Four particles on a line with contact forces, of masses 3, 3, 2 and 2

In the 1D continuum (ħ = 1), four particles with masses 3, 3, 2 and 2 have
H = p₁²/6 + p₂²/6 + p₃²/4 + p₄²/4 − 3δ(x₁₂) − δ(x₁₃) − 3δ(x₁₄) − 4δ(x₂₃) − δ(x₂₄) − 6δ(x₃₄).
E is the bottom of the spectrum at zero total momentum, with no exchange symmetry imposed. Here xᵢⱼ = xᵢ − xⱼ.

Final and intermediate bounds are rounded outwards (lower ones down, upper ones up). Percentage gaps come from the printed bounds.

1. Pairs. If the momentum k is conjugate to a separation x, the lowest level of ak² − gδ(x) is −g²/(4a). A sum of such terms is at least the sum of their minima, and repulsions can be dropped. If each particle splits its kinetic energy equally among its pairs, they get a = 1/9, 5/36, 5/36, 5/36, 5/36, 1/6, and E ≥ −(9/(1/9) + 2/(5/36) + 9/(5/36) + 16/(5/36) + 36/(1/6))/4 = −122.85.

2. Local energy. The kinks of ψ = exp(−0.3(15|x₁₂| + 4|x₁₃| + 12|x₁₄| + 16|x₂₃| + 4|x₂₄| + 20|x₃₄|)) cancel every δ. With the particles in a given order, ψ decays along each gap at a rate that sums the coefficients across it. Let Q = Σ (change of rate at a particle)²/(its mass). With rates in units of 0.3, Hψ/ψ = −0.045Q. Up to symmetry the orders are
1234: rates 31, 36, 36; Q = 31²/3 + 5²/3 + 36²/2 = 2930/3
1243: rates 31, 36, 40; Q = 31²/3 + 5²/3 + 4²/2 + 40²/2 = 3410/3
1324: rates 31, 63, 36; Q = 31²/3 + 32²/2 + 27²/3 + 36²/2 = 5170/3
1342: rates 31, 63, 35; Q = 31²/3 + 32²/2 + 28²/2 + 35²/3 = 4898/3
1423: rates 31, 43, 40; Q = 31²/3 + 12²/2 + 3²/3 + 40²/2 = 3586/3
1432: rates 31, 43, 35; Q = 31²/3 + 12²/2 + 8²/2 + 35²/3 = 2498/3
2134: rates 35, 36, 36; Q = 35²/3 + 1²/3 + 36²/2 = 3170/3
2143: rates 35, 36, 40; Q = 35²/3 + 1²/3 + 4²/2 + 40²/2 = 3650/3
2314: rates 35, 43, 36; Q = 35²/3 + 8²/2 + 7²/3 + 36²/2 = 3314/3
2413: rates 35, 63, 40; Q = 35²/3 + 28²/2 + 23²/3 + 40²/2 = 5330/3
3124: rates 40, 63, 36; Q = 40²/2 + 23²/3 + 27²/3 + 36²/2 = 5602/3
3214: rates 40, 43, 36; Q = 40²/2 + 3²/3 + 7²/3 + 36²/2 = 4402/3
By Barta's inequality the worst order, 3124, gives E ≥ −0.045·(5602/3) = −84.03.

3. The same ψ as a trial state. An order's weight is its relative multiplicity (1 unless marked) over the product of its rates:
Σ weights = 1/40176 + 1/44640 + 1/70308 + 1/68355 + 1/53320 + 1/46655 + 1/45360 + 1/50400 + 1/54180 + 1/88200 + 1/90720 + 1/61920 ≤ 0.00021519,
Σ weights·Q = (2930/3)/40176 + (3410/3)/44640 + (5170/3)/70308 + (4898/3)/68355 + (3586/3)/53320 + (2498/3)/46655 + (3170/3)/45360 + (3650/3)/50400 + (3314/3)/54180 + (5330/3)/88200 + (5602/3)/90720 + (4402/3)/61920 ≥ 0.27068,
so E ≤ −0.045·0.27068/0.00021519 ≤ −56.60.

Result: −84.03 ≤ E ≤ −56.60. Relative to the trial state's total binding, 56.60, the gaps are 117% (equal shares) and 48.5% (local energy). Orders equivalent to 3124 hold 5.1% of ψ², and those equivalent to 1234, with the largest weight, hold 11.6%.

The same argument bounds each pair of fragments. Their largest Q add up to one of these values, each shown for one split:
234 and 1: 36²/2 + 12²/3 + 24²/2 = 984
134 and 2: 24²/2 + 8²/3 + 32²/2 = 2464/3
124 and 3: 27²/3 + 11²/3 + 16²/2 = 1234/3
123 and 4: 31²/3 + 11²/3 + 20²/2 = 1682/3
34 and 12: 20²/2 + 20²/2 + 15²/3 + 15²/3 = 550
24 and 13: 4²/3 + 4²/2 + 4²/3 + 4²/2 = 80/3
23 and 14: 16²/3 + 16²/2 + 12²/3 + 12²/2 = 1000/3
So the break-up threshold is at least −0.045·984 = −44.28, and the cluster is bound by at least 12.32.

Second case. Four particles with masses 3, 2, 2 and 3 have
H = p₁²/6 + p₂²/4 + p₃²/4 + p₄²/6 − 3δ(x₁₂) − 4δ(x₁₃) − δ(x₂₃) − 6δ(x₂₄) − 6δ(x₃₄).

1. Pairs. If each particle splits its kinetic energy equally among its attractive pairs, they get a = 1/6, 1/6, 1/6, 1/6, 1/6, and E ≥ −(9/(1/6) + 16/(1/6) + 1/(1/6) + 2·36/(1/6))/4 = −147.

2. Local energy. The kinks of ψ = exp(−0.2(18|x₁₂| + 24|x₁₃| + 5|x₂₃| + 36|x₂₄| + 36|x₃₄|)) cancel every δ. With rates in units of 0.2, Hψ/ψ = −0.02Q. Up to symmetry the orders are
1234: rates 42, 65, 72; Q = 42²/3 + 23²/2 + 7²/2 + 72²/3 = 2605
1243: rates 42, 65, 65; Q = 42²/3 + 23²/2 + 65²/2 = 2965
1324: rates 42, 59, 72; Q = 42²/3 + 17²/2 + 13²/2 + 72²/3 = 2545
1342: rates 42, 59, 59; Q = 42²/3 + 17²/2 + 59²/2 = 2473
1423: rates 42, 114, 65; Q = 42²/3 + 72²/3 + 49²/2 + 65²/2 = 5629
1432: rates 42, 114, 59; Q = 42²/3 + 72²/3 + 55²/2 + 59²/2 = 5569
2134: rates 59, 65, 72; Q = 59²/2 + 6²/3 + 7²/2 + 72²/3 = 3505
2143: rates 59, 65, 65; Q = 59²/2 + 6²/3 + 65²/2 = 3865
2314: rates 59, 114, 72; Q = 59²/2 + 55²/2 + 42²/3 + 72²/3 = 5569
2413: rates 59, 59, 65; Q = 59²/2 + 6²/3 + 65²/2 = 3865
3124: rates 65, 59, 72; Q = 65²/2 + 6²/3 + 13²/2 + 72²/3 = 3937
3214: rates 65, 114, 72; Q = 65²/2 + 49²/2 + 42²/3 + 72²/3 = 5629
By Barta's inequality a worst order, 1423, gives E ≥ −0.02·5629 = −112.58.

3. The same ψ as a trial state.
Σ weights = 1/196560 + 1/177450 + 1/178416 + 1/146202 + 1/311220 + 1/282492 + 1/276120 + 1/249275 + 1/484272 + 1/226265 + 1/276120 + 1/533520 ≤ 0.000049535,
Σ weights·Q = 2605/196560 + 2965/177450 + 2545/178416 + 2473/146202 + 5629/311220 + 5569/282492 + 3505/276120 + 3865/249275 + 5569/484272 + 3865/226265 + 3937/276120 + 5629/533520 ≥ 0.18053,
so E ≤ −0.02·0.18053/0.000049535 ≤ −72.88.

Result: −112.58 ≤ E ≤ −72.88. Relative to the trial state's total binding, 72.88, the gaps are 102% (equal shares) and 54.5% (local energy). Orders equivalent to 1423 hold 6.5% of ψ², and those equivalent to 1342, with the largest weight, hold 13.8%.

The same argument bounds each pair of fragments. Their largest Q add up to one of these values, each shown for one split:
234 and 1: 41²/2 + 31²/2 + 72²/3 = 3049
134 and 2: 24²/3 + 36²/3 + 60²/2 = 2424
124 and 3: 18²/3 + 36²/3 + 54²/2 = 1998
123 and 4: 42²/3 + 13²/2 + 29²/2 = 1093
34 and 12: 36²/2 + 36²/3 + 18²/3 + 18²/2 = 1350
24 and 13: 36²/2 + 36²/3 + 24²/3 + 24²/2 = 1560
23 and 14: 5²/2 + 5²/2 = 25
So the break-up threshold is at least −0.02·3049 = −60.98, and the cluster is bound by at least 11.9.

Third case. Four particles with masses 2, 2, 3 and 3 have
H = p₁²/4 + p₂²/4 + p₃²/6 + p₄²/6 − δ(x₁₂) + δ(x₁₃) − 2δ(x₁₄) − 2δ(x₂₃) − δ(x₂₄) − 6δ(x₃₄).

1. Pairs. If each particle splits its kinetic energy equally among its attractive pairs, they get a = 5/24, 13/72, 1/6, 5/36, 5/36, and E ≥ −(1/(5/24) + 4/(13/72) + 4/(1/6) + 1/(5/36) + 36/(5/36))/4 = −5157/65 ≥ −79.34.

2. Local energy. The kinks of ψ = exp(−0.2(5|x₁₂| − 6|x₁₃| + 12|x₁₄| + 12|x₂₃| + 6|x₂₄| + 45|x₃₄|)) cancel every δ. With rates in units of 0.2, Hψ/ψ = −0.02Q. Up to symmetry the orders are
1234: rates 11, 24, 63; Q = 11²/2 + 13²/2 + 39²/3 + 63²/3 = 1975
1243: rates 11, 24, 51; Q = 11²/2 + 13²/2 + 27²/3 + 51²/3 = 1255
1324: rates 11, 74, 63; Q = 11²/2 + 63²/3 + 11²/2 + 63²/3 = 2767
1342: rates 11, 74, 23; Q = 11²/2 + 63²/3 + 51²/3 + 23²/2 = 2515
1423: rates 11, 50, 51; Q = 11²/2 + 39²/3 + 1²/2 + 51²/3 = 1435
1432: rates 11, 50, 23; Q = 11²/2 + 39²/3 + 27²/3 + 23²/2 = 1075
2134: rates 23, 24, 63; Q = 23²/2 + 1²/2 + 39²/3 + 63²/3 = 2095
2143: rates 23, 24, 51; Q = 23²/2 + 1²/2 + 27²/3 + 51²/3 = 1375
2314: rates 23, 50, 63; Q = 23²/2 + 27²/3 + 13²/2 + 63²/3 = 1915
2413: rates 23, 74, 51; Q = 23²/2 + 51²/3 + 23²/2 + 51²/3 = 2263
3124: rates 51, 74, 63; Q = 51²/3 + 23²/2 + 11²/2 + 63²/3 = 2515
3214: rates 51, 50, 63; Q = 51²/3 + 1²/2 + 13²/2 + 63²/3 = 2275
By Barta's inequality the worst order, 1324, gives E ≥ −0.02·2767 = −55.34.

3. The same ψ as a trial state.
Σ weights = 1/16632 + 1/13464 + 1/51282 + 1/18722 + 1/28050 + 1/12650 + 1/34776 + 1/28152 + 1/72450 + 1/86802 + 1/237762 + 1/160650 ≤ 0.00042205,
Σ weights·Q = 1975/16632 + 1255/13464 + 2767/51282 + 2515/18722 + 1435/28050 + 1075/12650 + 2095/34776 + 1375/28152 + 1915/72450 + 2263/86802 + 2515/237762 + 2275/160650 ≥ 0.72271,
so E ≤ −0.02·0.72271/0.00042205 ≤ −34.24.

Result: −55.34 ≤ E ≤ −34.24. Relative to the trial state's total binding, 34.24, the gaps are 132% (equal shares) and 61.6% (local energy). Orders equivalent to 1324 hold 4.6% of ψ², and those equivalent to 1432, with the largest weight, hold 18.7%.

The same argument bounds each pair of fragments. Their largest Q (0 for one without attraction) add up to one of these values, each shown for one split:
234 and 1: 57²/3 + 6²/2 + 51²/3 = 1968
124 and 3: 17²/2 + 1²/2 + 18²/3 = 253
34 and 12: 45²/3 + 45²/3 + 5²/2 + 5²/2 = 1375
24 and 13: 6²/2 + 6²/3 = 30
23 and 14: 12²/2 + 12²/3 + 12²/2 + 12²/3 = 240
So the break-up threshold is at least −0.02·1968 = −39.36, which is too low for −34.24 to prove binding.